15 free fermions in a polyomino of 15 squares

A B C · ·
D E F G ·
H I J K L
M N O · ·

A to O are unit squares. Spinless fermions fill the lowest 15 levels λₙ of the continuum −∇² in their union, which has hard walls. Bound each level and the total energy. How evenly do they spread?

Bounds are rounded outwards (lower ones down, upper ones up). Gaps and percentages come from the printed bounds.

With area 15, the Li–Yau bound on the sum is 2π×15²/15 ≥ 94.24. Cutting the region into rectangles, and freeing each side that isn't entirely wall, lowers every level. A rectangle's levels are π² times the sum of (half-waves/length)² along x and y:

piece | size | hard on | levels/π²
ABCDEFHIJMNO | 3×4 | left, bottom, top | (1/6)² + (1/4)² = 13/144; (1/6)² + (1/2)² = 5/18; (1/2)² + (1/4)² = 5/16; (1/2)² + (1/2)² = 1/2; (1/6)² + (3/4)² = 85/144; (5/6)² + (1/4)² = 109/144; (1/2)² + (3/4)² = 13/16; (5/6)² + (1/2)² = 17/18; (1/6)² + 1 = 37/36; (1/2)² + 1 = 5/4; (5/6)² + (3/4)² = 181/144; too high: (7/6)² + (1/4)² = 205/144
GK | 1×2 | bottom, top | 0 + (1/2)² = 1/4; 0 + 1 = 1; 1 + (1/2)² = 5/4; too high: 1 + 1 = 2
L | 1×1 | right, bottom, top | (1/2)² + 1 = 5/4; too high: (3/2)² + 1 = 13/4

Hard partitions raise every level:

piece | size | levels/π²
ABCDEFHIJMNO | 3×4 | (1/3)² + (1/4)² = 25/144; (1/3)² + (1/2)² = 13/36; (2/3)² + (1/4)² = 73/144; (1/3)² + (3/4)² = 97/144; (2/3)² + (1/2)² = 25/36; (2/3)² + (3/4)² = 145/144; 1 + (1/4)² = 17/16; (1/3)² + 1 = 10/9; 1 + (1/2)² = 5/4; (2/3)² + 1 = 13/9; 1 + (3/4)² = 25/16; (1/3)² + (5/4)² = 241/144; (4/3)² + (1/4)² = 265/144; 1 + 1 = 2; too high: (2/3)² + (5/4)² = 289/144
G | 1×1 | 1 + 1 = 2; too high: 1 + 2² = 5
KL | 2×1 | (1/2)² + 1 = 5/4; 1 + 1 = 2; too high: (3/2)² + 1 = 13/4

Crouzeix–Raviart levels μₙ on triangles of diameter at most h give 1/λₙ ≤ 1/μₙ + (0.1893h)² (Liu). This proves λ₁₇ ≥ 19, which lets the Lehmann–Goerisch method turn 16 piecewise polynomial Ritz functions into lower bounds. Level by level, there are four lower bounds and two upper ones:

n | ≥ cut | ≥ enclosing 5×4 box | ≥ Liu | ≥ Lehmann | ≤ Ritz | ≤ partitioned
1 | 0.89 | 1.01 | 1.46 | 1.47380 | 1.47381 | 1.72
2 | 2.46 | 2.19 | 3.48 | 3.49784 | 3.49786 | 3.57
3 | 2.74 | 2.86 | 3.68 | 3.70962 | 3.70963 | 5.01
4 | 3.08 | 4.04 | 6.19 | 6.23847 | 6.23849 | 6.65
5 | 4.93 | 4.16 | 6.46 | 6.52453 | 6.52455 | 6.86
6 | 5.82 | 5.94 | 6.76 | 6.81451 | 6.81453 | 9.94
7 | 7.47 | 6.02 | 9.73 | 9.84534 | 9.84536 | 10.49
8 | 8.01 | 6.93 | 9.94 | 10.05569 | 10.05575 | 10.97
9 | 9.32 | 7.13 | 10.44 | 10.55925 | 10.55932 | 12.34
10 | 9.86 | 8.78 | 11.16 | 11.28882 | 11.28889 | 12.34
11 | 10.14 | 9.10 | 12.70 | 12.85641 | 12.85649 | 14.26
12 | 12.33 | 10.26 | 13.62 | 13.79842 | 13.79852 | 15.43
13 | 12.33 | 10.48 | 14.89 | 15.11849 | 15.11865 | 16.52
14 | 12.33 | 11.44 | 15.53 | 15.78383 | 15.78413 | 18.17
15 | 12.40 | 11.86 | 16.22 | 16.43111 | 16.43224 | 19.74

Below, bracketing sums the cut and partitioned columns, and the finer Liu row and the last row sum theirs. The other rows are separate runs. Rows with a polynomial degree use Lehmann–Goerisch and Ritz, on meshes that are plain or graded towards the re-entrant corners. Liu's totals are compared with the last upper bound.

method | size | total ≥ | total ≤ | gap/upper | time
bracketing | 3 and 3 pieces | 114 | 165 | 31% | –
Liu, h = 0.50 | 342 edges | 122.5 | – | 15% | 40 ms
Liu, h = 0.13 | 5688 edges | 142.2 | – | 1.2% | 0.9 s
degree 2 | 103 functions | 111 | 151 | 26% | 10 ms
degree 3 | 244 functions | 142.0 | 144.6 | 1.8% | 30 ms
degree 3, graded | 550 functions | 142.8 | 144.4 | 1.1% | 40 ms
degree 5, graded | 2446 functions | 143.9961 | 143.9983 | 0.0015% | 0.1 s

A uniform gas would have 1.00 particles per unit area. The trial determinant has these densities, uncertified:

0.80 1.06 0.79    ·    ·
1.00 1.35 1.25 0.79    ·
1.00 1.40 1.34 1.01 0.54
0.81 1.07 0.79    ·    ·